Certifying the spin gap of acrylic acid in the Hubbard model

The molecule is C₃H₄O₂, with the SMILES C=CC(=O)O. Its five heavy atoms, numbered in that order, have one π orbital each, and the four bonds are 1–2–3–4 and 3–5. The Hamiltonian is H = −t Σ hᵢⱼ + Σ εᵢnᵢ + U Σ nᵢ↑nᵢ↓, where hᵢⱼ = Σσ (c†ᵢσ cⱼσ + h.c.) hops along a bond. Here t = 1 and U = 1.5, so energies are in units of t. The site energy εᵢ is −1 on oxygen 4, −2.75 on oxygen 5, and 0 elsewhere.

For six π electrons in this finite lattice model, E(S) is the lowest energy with total spin S. Which spin lies lowest, and by how much?

Bounds are rounded outwards (lower ones down, upper ones up). Gaps and percentages come from the rounded numbers.

The Hückel levels are −3.173, −1.639, −1, 0.446 and 1.615, so six free electrons close a shell below a gap of 1.446. Atom by atom, the frontier orbitals are (0.58, 0.58, 0, −0.58, 0) at −1 and (0.67, −0.30, −0.54, 0.37, 0.17) at 0.446.

S | multiplets | free electrons | E(S) ≤ (numerical eigenvector)
0 | 50 | −11.62 | −8.735
1 | 45 | −10.18 | −7.721
2 | 5 | −6.92 | −5.423

The trial states suggest Δ = E(1) − E(0) ≈ 1.014, but a positive lower bound on Δ needs a lower bound on E(1) above −8.735. We minimize ⟨H⟩ over moments for which ⟨A†B⟩ is a positive semidefinite matrix, and verify the dual solution in interval arithmetic. The sector enters as ⟨A†Z⟩ = 0 for Z = Σnᵢ − 6 and the total Sᶻ − S and S⁺, which annihilate a multiplet's top state. Operators that lead to an impossible sector are set to annihilate the state. Rung 0 draws A and B from 1, cᵢσ, nᵢ, nᵢ↑nᵢ↓, cᵢ↑cᵢ↓ and the spins Sᵢ, and each later rung adds a family, all together with adjoints, spin-rotated images and i ↔ j.

rung | added | moments | seconds | E(0) ≥ | E(1) ≥ | Δ ≥ | Δ ≤
0 | – | 80 and 145 | 0.1 | −9.801 | −8.576 | 0.159 | 2.080
1 | nᵢ↓cᵢ↑ on the 5 atoms | 110 and 205 | 0.2 | −8.780 | −7.793 | 0.942 | 1.059
2 | Sᶻᵢcⱼ↑ + S⁻ᵢcⱼ↓ on the 4 bonds | 178 and 353 | 0.3 | −8.748 | −7.737 | 0.998 | 1.027
3 | Sᶻᵢcₖ↑ + S⁻ᵢcₖ↓ on the 4 pairs i, k two bonds apart | 269 and 580 | 0.8 | −8.740 | −7.730 | 1.005 | 1.019
4 | c†c and cc on all 10 pairs (the D, Q and G conditions) | 371 and 847 | 2.8 | −8.737 | −7.722 | 1.013 | 1.016

Rung 0 is the first to prove Δ > 0, and the last bracket is 0.30% as wide as the expected gap. For the other spins, a certified diagonalization gives E(2) ≥ −5.424. So the ground state is a singlet, and these bounds put every other spin at least 1.013 higher. Here the sectors are small enough for verified Cholesky factorizations of H − E. With the numerical eigenvectors they give −8.7353 ≤ E(0) ≤ −8.7352 and −7.7219 ≤ E(1) ≤ −7.7218, so 1.0133 ≤ Δ ≤ 1.0135. The differences of each rung's two lower bounds, 0.987, 1.011, 1.010 and 1.015 from rung 1 on, are only estimates. At rung 4, a rotation-invariant mixture with only ⟨S²⟩ ≥ 2 has 371 moments and gives E(1) ≥ −7.758, a loss of 0.036. Keeping Sᶻ = 1 but dropping the condition on S⁺ gives −7.722, with no loss at these digits.

Some uncertified moments at rung 4, beside the trial states', are:

moment | S = 0, optimum | S = 0, trial | S = 1, optimum | S = 1, trial
⟨Sᶻ₁⟩ | 0.000 | 0.000 | 0.405 | 0.405
⟨Sᶻ₂⟩ | 0.000 | 0.000 | 0.172 | 0.172
⟨Sᶻ₃⟩ | 0.000 | 0.000 | 0.086 | 0.086
⟨Sᶻ₄⟩ | 0.000 | 0.000 | 0.324 | 0.324
⟨Sᶻ₅⟩ | 0.000 | 0.000 | 0.012 | 0.012
⟨h₁₂⟩ | 1.715 | 1.717 | 0.685 | 0.685
⟨h₂₃⟩ | 0.811 | 0.809 | 1.330 | 1.330
⟨h₃₄⟩ | 1.534 | 1.536 | 0.930 | 0.930
⟨h₃₅⟩ | 0.755 | 0.755 | 0.627 | 0.627
electrons per orbital at −1.639 | 1.972 | 1.972 | 1.924 | 1.924
electrons per orbital at −1.000 | 1.920 | 1.921 | 1.048 | 1.048
electrons per orbital at 0.446 | 0.086 | 0.085 | 0.981 | 0.981
electrons per orbital at 1.615 | 0.032 | 0.032 | 0.052 | 0.052